Pairing of 12 active electrons in levels of a periodic 4×6 tight-binding lattice: quasi-spin bounds

Above three frozen levels, the model keeps four levels at ε = 0, 1, 2, 3 (in model units), with room for Ω = 6, 2, 6, 2 time-reversed pairs. All 12 electrons are paired (seniority 0). With p_j pairs in level j, and S₊ = Σ S_j₊ creating a pair in any state,
H = 2 p₂ + 4 p₃ + 6 p₄ − G S₊S₋, G = 0.1.
Bound the lowest energy E in this sector.

Bounds are rounded outwards (lower ones down, upper ones up), and the terms that go into them to the safe side. Gaps come from the printed numbers, unless stated otherwise.

The levels are quasi-spins 3, 1, 3, 1, with S_j₊S_j₋ = p_j(Ω_j − p_j + 1). The Fermi sea p = (6, 0, 0, 0) gives E ≤ 0 − 0.1·(6·1) = −0.6. The total quasi-spin is ≤ 8, so its Casimir gives S₊S₋ ≤ 6·11 = 66 and E ≥ 0 − 0.1·66 = −6.6. The state φ that attains 66 fills each level to 3/8, and has energy (3/8)·40 − 6.6 ≤ 8.400.

Schur complement. The state φ draws 6 of 16 places without replacement, so its energy variance is (6·10/15)·[176/16 − (40/16)²] ≤ 19. Orthogonal to φ the quasi-spin is ≤ 7, so S₊S₋ ≤ 5·10 and H ≥ 0 − 0.1·50 = −5. The lower root of (8.4 − E)(−5 − E) = 19 gives E ≥ −6.294.

Barta. No off-diagonal element of H is positive, so E is at least the least local energy Hψ/ψ of any ψ > 0. With the amplitude Π x_j^p_j on each placement of the 6 pairs, Hψ/ψ = Σ 2ε_j p_j − G[6 + (Σ p_j/x_j)(Σ (Ω_j − p_j) x_j)]. For x = 1, 0.24, 0.17, 0.12, the five lowest of the 45 fillings p and the highest are
(6, 0, 0, 0): 0 − 0.1·(6 + 6·1.74) ≥ −1.644
(0, 2, 4, 0): 20 − 0.1·(6 + 31.8628·6.58) ≥ −1.566
(0, 2, 3, 1): 22 − 0.1·(6 + (1750/51)·6.63) ≥ −1.350
(0, 2, 2, 2): 24 − 0.1·(6 + 36.7648·6.68) ≥ −1.159
(0, 1, 5, 0): 22 − 0.1·(6 + 33.5785·6.65) ≥ −0.930
(3, 0, 1, 2): 16 − 0.1·(6 + 25.5491·4.33) ≥ 4.337
So E ≥ −1.644.

Pair vibrations (RPA). Close the lowest level, with six pairs and energy 0. Let b = S_j₋/√Ω_j above and S_j₊/√Ω_j below. Then b†b is at most the number of excitations and [b, b†] ≤ 1, so Bogoliubov's sum of squares for true bosons, if stable, still bounds H from below. Give the bosons the coupling 0.099, and bound the other 0.001 of G by the Casimir. The modes solve
6/z + 2/(2 − z) + 6/(4 − z) + 2/(6 − z) = 1/0.099.
At z = 1.1375 the left side is at most 5.27473 + 2.31885 + 2.09607 + 0.41132 < 1/0.099, so this chemical potential is stable, and the root below that is ≤ 1.1375. Its shift from the closed level gives the zero-point energy, so E ≥ 0 − (1.1375 − 0) − 0.001·66 ≥ −1.204.

Cauchy–Schwarz. With weights w = 0.6395, 0.1455, 0.1778, 0.0372 of sum 1, S₊S₋ ≤ Σ S_j₊S_j₋/w_j, so H ≥ Σ f_j(p_j) with convex f_j:
f₁ = −(0.1/0.6395) p(7 − p), increments −0.938, −0.625, −0.313, 0, 0.313, 0.625
f₂ = 2 p − (0.1/0.1455) p(3 − p), increments 0.625, 2.000
f₃ = 4 p − (0.1/0.1778) p(7 − p), increments 0.625, 1.750, 2.875, 4.000, 5.125, 6.250
f₄ = 6 p − (0.1/0.0372) p(3 − p), increments 0.624, 6.000
The 6 smallest increments end at 0.624 (next: 0.625) and give p = (5, 0, 0, 1), so E ≥ −1.5638 + 0 + 0 + 0.6236 ≥ −0.9402.

The projected BCS state (S₁₊ + 0.097 S₂₊ + 0.044 S₃₊ + 0.029 S₄₊)⁶|0⟩/6! has a squared norm of about 1.20, the t⁶ coefficient of (1 + t)⁶ (1 + 0.009409 t)² (1 + 0.001936 t)⁶ (1 + 0.000841 t)². It has ⟨p⟩ ≈ 5.83, 0.0996, 0.0626, 0.00909 and, from unrounded values, Σ 2ε_j⟨p_j⟩ ≤ 0.50402 and ⟨S₊S₋⟩ ≥ 13.97642, so E ≤ 0.50402 − 0.1·13.97642 ≤ −0.8936. Barta's least and greatest local energies Hψ/ψ for a converged ψ > 0 (45 components, 9 ms) give −0.9044 ≤ E ≤ −0.9043, with ⟨p⟩ ≈ 5.81, 0.109, 0.0689, 0.00950. That upper bound is a gain of 0.3043 on the sea, of which this projected state misses 3.5%.

The column G = 0.1 gives the gap from each lower bound above to −0.9043, as a share of that gain. The other two use their own gains, and retuned, unrounded bounds.
method | G = 0.025 | G = 0.1 | G = 0.4 | time
Casimir | 12529% | 1872% | 102% | <1 ms
Schur | 19284% | 1771% | 63% | <1 ms
Barta | 430% | 243% | 9.4% | 30 ms
bosons | 2.2% | 98% | 56% | 60 ms
Cauchy–Schwarz | 0.12% | 12% | 42% | 40 ms